Is there a gap in a qutrit chain with the move 02 ↔ 11?

Each site of an infinite chain has the states |0⟩, |1⟩, |2⟩, and H = Σhᵢ, where hᵢ acts on 2 consecutive sites as P₁ + P₂, with orthogonal projectors on
P₁: |02⟩ − |11⟩
P₂: |20⟩
Bound Δ, the infimum of the positive spectrum over all finite defects and domain walls between zero-energy states.

All bounds are rounded outwards (lower ones down, upper ones up). The percentage width comes from the printed bounds.

The moves conserve the count N(1) + 2N(2). Up to period 3, the repeating patterns on which no term acts are 0, 2, 01, 12, 001 and 122.

Upper bounds. H maps a finite defect in such patterns only to other shapes and positions of it, and any positive level among these is at least Δ. A search of thousands of defects for low levels gave these examples:
- …000 2 000… and …000 11 000… form a closed class, which stays in place. On it 2H = [[3,−1], [−1,1]]. Here the lowest level is (2 − √2)/2 ≤ 0.2929.
- …000 21 000…, …000 111 000… and …000 102 000… form a closed class, which stays in place. On it 2H = [[1,−1,0], [−1,2,−1], [0,−1,3]]. Here the lowest level is (2 − √3)/2 ≤ 0.1340.
- …000 20 222…, …000 110 222…, …000 211 222…, …000 1111 222… and …000 1021 222… form a closed class, which stays in place. On it 2H = [[4,−1,−1,0,0], [−1,2,0,−1,0], [−1,0,2,−1,0], [0,−1,−1,3,−1], [0,0,0,−1,1]]. Here the lowest level is at most 0.0974367, a root of 4x⁴ − 20x³ + 30x² − 13x + 1.

On 3 sites, h₁+h₂ splits the strings on which it acts into connected classes:
002 011 (and 1 more with this spectrum): [[1,−1], [−1,1]]/2, eigenvalues 0, 1
020 110 (and 1 more with this spectrum): [[3,−1], [−1,1]]/2, characteristic polynomial 2x² − 4x + 1, eigenvalues (2 − √2)/2, (2 + √2)/2
021 102 111: [[1,0,−1], [0,1,−1], [−1,−1,2]]/2, eigenvalues 0, 1/2, 3/2
120 (and 3 more with this spectrum): 1

Lower bounds. Let εₘ be the least nonzero level of m consecutive terms with open ends. Terms more than 1 apart commute, so their products are ≥ 0, and ‖h‖ ≤ 1. Squaring the block and adding its translates, as Knabe did, then gives Δ ≥ (mεₘ − 1)/(m − 1), which no length below makes positive. Gosset and Mozgunov's weights j(m + 1 − j) on the terms give (ε₇ − 1/12) at m = 7. More flexibly, a semidefinite program makes Σᵢⱼhᵢhⱼ/(m − |i − j|) − γΣhᵢ/m + Y⊗1 − 1⊗Y ≥ 0 on the block, where Y acts on the excited states of m − 1 terms, within each class of strings that they connect. Over all translates Y cancels and only distant products are missing, so H² ≥ γH and Δ ≥ γ.
m | largest matrix | εₘ ≥ | in the class of | Gosset–Mozgunov | unknowns in Y | γ | seconds
2 | 3 | 0.2928 | 020 | none | 2 | fails (≈ −0.41) | 0.02
3 | 5 | 0.0974 | 0202 | none | 15 | fails (≈ −0.23) | 0.04
4 | 8 | 0.0974 | 00202 | none | 77 | 0.0835 | 0.4
5 | 13 | 0.0974 | 000202 | none | 320 | 0.0974366 | 1
6 | 21 | 0.0974 | 0000202 | none | – | not run | 0.3
7 | 34 | 0.0974 | 00000202 | 0.0140 | – | not run | 0.7

What mattered at m = 5. Each version of that inequality is limited by a worst block state (uncertified), whose products at distance 0, 1, … add up to about the best γ, in units of its energy. With Y = 0 it has 10, 25, 30, 25, 10% of its energy on successive terms (averaged over degenerate states), whereas Y forces equal shares.
version | % of its energy in the leading parts of h | products by distance | γ
Y = 0 | P₁: 58, P₂: 42 | 1.000, −1.150, 0.032, ≈0, ≈0 | none
no products beyond distance 1 | P₁: 63, P₂: 37 | 1.000, −1.245 | none
full | P₁: 56, P₂: 44 | 1.0000, −0.9328, 0.0303, ≈0, ≈0 | 0.0974366

So 0.0974366 ≤ Δ ≤ 0.0974367, a width of under 0.001% of the upper bound.